Testing the largest local energy for a quartic potential in four dimensions

(a) A particle in four dimensions has H = −∇² + V with V = 2r⁴ (ħ²/2m = 1). E₀ is its lowest energy with angular momentum ℓ = 1. Writing ψ = rYf(r), with Y a spherical harmonic, makes f a radial function in 6 dimensions, with ∇²f = f″ + 5f′/r and weight r⁵. Let φ > 0 stand for f and have −φ′/φ = W, where W = 3r/2 − 2r². Prove or refute the claim E₀ ≤ sup Hφ/φ.
(b) E₀ is its lowest energy with angular momentum ℓ = 3. Writing ψ = r³Yf(r), with Y a spherical harmonic, makes f a radial function in 10 dimensions, with ∇²f = f″ + 9f′/r and weight r⁹. The rest is as in (a).

Bounds are rounded outwards (lower ones down, upper ones up). Gaps and percentages come from the rounded numbers as printed.

(a) The local energy is U = Hφ/φ = V + div W − W², where div W = W′ + 5W/r. Here
  div W = 9 − 14r and W² = 4r⁴ − 6r³ + 9r²/4
  U = −2r⁴ + 6r³ − 9r²/4 − 14r + 9
  9 − U = 2r⁴ − 6r³ + 9r²/4 + 14r = 2r²(r − 3)² + 6r(r − 21/16)² + 469r/128 ≥ 0
so sup U ≤ 9. That would bound E₀ if φ were a trial state, but it is not normalizable.

The other half of Barta's inequality, E₀ ≥ inf U, holds for any other W too, and needs no decay. With W = ar, U = 2r⁴ − a²r² + 6a, and inf U is largest near a = 2.29. For W = 2r,
  div W = 12 and W² = 4r²
  U = 2r⁴ − 4r² + 12
  U − 10 = 2r⁴ − 4r² + 2 = 2(r² − 1)² ≥ 0
so E₀ ≥ 10. That exceeds 9, so the claim is false.

Upper bound. The state f = e^(−ar²/2) has ⟨rⁿ⁺²⟩/⟨rⁿ⟩ = (n + 6)/(2a), and kinetic energy 3a. So ⟨H⟩ = 3a + 24/a², which has a minimum near a = 2.52, and a = 5/2 gives E₀ ≤ 15/2 + 96/25 = 567/50 = 11.34.

So 10.00 ≤ E₀ ≤ 11.34, a gap of 12% of the height above the bottom of the well. Numerically (uncertified) E₀ ≈ 11.249. On the same scale the lower bound misses it by 11%, and the upper by 0.81%.

(b) The local energy is U = Hφ/φ = V + div W − W², where div W = W′ + 9W/r. Here
  div W = 15 − 22r and W² = 4r⁴ − 6r³ + 9r²/4
  U = −2r⁴ + 6r³ − 9r²/4 − 22r + 15
  15 − U = 2r⁴ − 6r³ + 9r²/4 + 22r = r(r − 3)²(2r + 2) + 4r(r − 1)² + 17r²/4 ≥ 0
so sup U ≤ 15. That would bound E₀ if φ were a trial state, but it is not normalizable.

With W = ar, U = 2r⁴ − a²r² + 10a, and inf U is largest near a = 2.71. For W = 3r,
  div W = 30 and W² = 9r²
  U = 2r⁴ − 9r² + 30
  U − 159/8 = 2r⁴ − 9r² + 81/8 = 2(r² − 9/4)² ≥ 0
so E₀ ≥ 159/8 > 19.87. That exceeds 15, so the claim is false.

Upper bound. Take f = χ = r² e^(−2r²), so that f′/χ = 2/r − 4r. Averaging over the normalized χ², ⟨rⁿ⁺²⟩/⟨rⁿ⟩ = (n + 14)/8, so ⟨1/r²⟩ = 2/3, ⟨r²⟩ = 7/4 and ⟨r⁴⟩ = 7/2. Then
  kinetic = ⟨16r² − 16 + 4/r²⟩ = 28 − 16 + 8/3 = 44/3
  potential = ⟨2r⁴⟩ = 7
and E₀ ≤ 44/3 + 7 = 65/3 < 21.67.

So 19.87 ≤ E₀ ≤ 21.67, a gap of 8.4% of the height above the bottom of the well. Numerically (uncertified) E₀ ≈ 21.517. On the same scale the lower bound misses it by 7.7%, and the upper by 0.71%.